Inner projections for two electrons on a 3-sphere, with screened Coulomb repulsion

Two electrons on the surface of a 3-sphere in ℝ⁴ have H = −½(∇₁² + ∇₂²) + V, with V = 50/(r + r³) along the chord r, for unit radius. E is the second level of symmetry ¹Fᵉ, whose states are functions of r times (ζ₁z₂ − ζ₂z₁)(ζ₁² − ζ₂²), with ζ = x + iy.

Bounds are rounded outwards (lower ones down, upper ones up). Gaps come from the printed numbers.

Write the state as f(r) times the free state with orbital momenta 1 and 3. On f, H = 9 + K + V, and means ⟨…⟩ have the weight r⁶(4 − r²)^(5/2) on [0, 2]. Here Krᵏ = ¼k(k + 12) rᵏ − k(k + 5) rᵏ⁻², so Kr = −6/r + (13/4)r, Kr² = −14 + 7r² and Kr³ = −24r + (45/4)r³. Its levels are 0, 7, 16, 27, 40, … ⟨Krᵏ⟩ = 0 and ⟨r⟩ = μ = (65536/15015)/π ≈ 1.389328 give ⟨r⁻¹⟩ = (13/24)μ, ⟨r²⟩ = 2, ⟨r³⟩ = (32/15)μ, ⟨r⁴⟩ = 9/2, ⟨r⁵⟩ = (256/51)μ, ⟨r⁶⟩ = 11, ⟨r⁷⟩ = (4096/323)μ, ⟨r⁸⟩ = 143/5 and ⟨r⁹⟩ = (32768/969)μ.

Schwarz's inequality gives V ≥ |g⟩⟨g|/⟨g²/V⟩ for any g. Choosing g = (K − ε)f makes this weaker repulsion solvable: it lifts as many of K's levels above ε as the quadratic form G = ⟨fg⟩ + ⟨g²/V⟩ has negative directions. Try f = 1 − (1/2)r², with Kf = 7 − (7/2)r² and 1/V = (r + r³)/50:
⟨f²⟩ = ⟨1 − r² + (1/4)r⁴⟩ = 1 − 2 + 9/8 = 1/8
⟨(r + r³)f²⟩ = ⟨r − (3/4)r⁵ + (1/4)r⁷⟩ = μ − (64/17)μ + (1024/323)μ = (131/323)μ.
So G ≈ 0.0112695(ε − 7)² − 0.125000(ε − 7), negative from 7.000 to 18.092. K's next level is 16, so this proves only E − 9 ≥ 16.

At ε = 20.84, two of three levels must be lifted:
f = 1 + 4.288r − 7.187r² + 2.534r³
g = −25.728/r + 79.778 − 136.24192r + 99.46808r² − 24.30106r³
⟨fg⟩ ≈ −1.155
⟨g²/V⟩ ≈ 0.5566;
f = 1 − 4.45r + 5.825r² − 2.139r³
g = 26.7/r − 102.39 + 129.6115r − 80.618r² + 20.51301r³
⟨fg⟩ ≈ −1.15671
⟨g²/V⟩ ≈ 1.15585.
G ≈ [[−0.5984, 7.76×10⁻⁵], [7.76×10⁻⁵, −0.00086]] is negative definite, so E − 9 ≥ 20.84. Bazley's projection on 2, 3, 4, 8 and 16 of K's eigenfunctions gives 16.000, 20.849, 20.9559, 20.958703896 and 20.958703904.

Building f from the first n of 1, r, r², …, with Rayleigh–Ritz in the same, encloses E − 9. Gaps are relative to V's shift of this level, about 14.0.
n | lower | upper | gap | time
3 | 15.99 | 22.79 | 49% | 10 ms
4 | 20.84 | 21.10 | 1.9% | 20 ms
6 | 20.958695 | 20.958709 | 0.00010% | 20 ms
8 | 20.958703881 | 20.958703918 | 2.6×10⁻⁷% | 30 ms
So, with Bazley's lower bound, 29.958703904 ≤ E ≤ 29.958703918.